Is there a gap in a weighted Motzkin chain?

Each site of an infinite chain has the states |0⟩, |u⟩, |d⟩, and H = Σhᵢ, where hᵢ acts on 2 consecutive sites as P₁ + P₂ + P₃ + P₄, with orthogonal projectors on
P₁: |0u⟩ − |u0⟩
P₂: |d0⟩ − 4|0d⟩
P₃: 2|00⟩ − 3|ud⟩
P₄: |du⟩
Bound Δ, the infimum of the positive spectrum over all finite defects and domain walls between zero-energy states.

Lower bounds on the levels εₘ are rounded down.

The moves conserve the count N(u) − N(d). Up to period 3, the repeating patterns on which no term acts are u and d.

On 3 sites, h₁+h₂ splits the strings on which it acts into connected classes:
000 0ud u0d ud0: [[272,−204,0,−204], [−204,527,−221,0], [0,−221,637,−104], [−204,0,−104,332]]/442, characteristic polynomial 5746x⁴ − 22984x³ + 29005x² − 12042x + 324, eigenvalues 0.0289, 0.905, 1.10, 1.97
00u 0u0 u00 uud udu: [[21,−13,0,0,−12], [−13,26,−13,0,0], [0,−13,21,−12,0], [0,0,−12,18,0], [−12,0,0,0,44]]/26, characteristic polynomial (x − 1)(676x⁴ − 2704x³ + 3211x² − 1014x + 36), eigenvalues 0.0405, 0.426, 1, 1.57, …
00d 0d0 udd d00 dud: [[276,−52,−102,0,0], [−52,221,0,−52,0], [−102,0,153,0,0], [0,−52,0,81,−102], [0,0,0,−102,374]]/221, eigenvalues 0.156, 0.415, 1, 1.59, …
0uu u0u uu0: [[1,−1,0], [−1,2,−1], [0,−1,1]]/2, eigenvalues 0, 1/2, 3/2
0du d0u du0: [[66,−8,0], [−8,19,−17], [0,−17,51]]/34, characteristic polynomial (x − 2)(17x² − 34x + 9), eigenvalues (17 − 2√34)/17, (17 + 2√34)/17, 2
0dd d0d dd0: [[16,−4,0], [−4,17,−4], [0,−4,1]]/17, eigenvalues 0, 13/17, 21/17
duu (and 1 more with this spectrum): 1

Lower bounds. Let εₘ be the least nonzero level of m consecutive terms with open ends. Terms more than 1 apart commute, so their products are ≥ 0, and ‖h‖ ≤ 1. Squaring the block and adding its translates, as Knabe did, then gives Δ ≥ (mεₘ − 1)/(m − 1), which no length below makes positive. A semidefinite program also looks for a γ for which H² − γH splits into positive m-term pieces and positive distant products, so Δ ≥ γ.
m | largest matrix | εₘ ≥ | in the class of | unknowns in the program | γ | seconds
2 | 5 | 0.0288 | 000 | 4 | fails (≈ −0.83) | 0.02
3 | 12 | 0.0438 | 00uu | 54 | none | 0.03
4 | 30 | 0.0408 | 00uuu | 371 | none | 0.1
5 | 76 | 0.0366 | 00uuuu | – | not run | 0.04
6 | 196 | 0.0323 | 00uuuuu | – | not run | 0.2

Upper bounds. H maps a finite defect in such patterns only to other shapes and positions of it, and any positive level among these is at least Δ (z is the Bloch phase per step, tried at ±1). A search of hundreds of defects for low levels gave these examples:
- …ddd uuu… cannot move. On it H = 1.
- …ddd 0 ddd… only hops, in steps of 1. On it 17H = 17 − 4z − 4z⁻¹. At z = 1 this is 9/17.
- …uuu 0 uuu… only hops, in steps of 1. On it 2H = 2 − z − z⁻¹. Its rank is 0 at z = 1 but 1 at z = −1. So a band rises continuously from zero, as about 0.50 times the squared change in wave number.

Hence Δ = 0, and no block of any length could give a positive bound.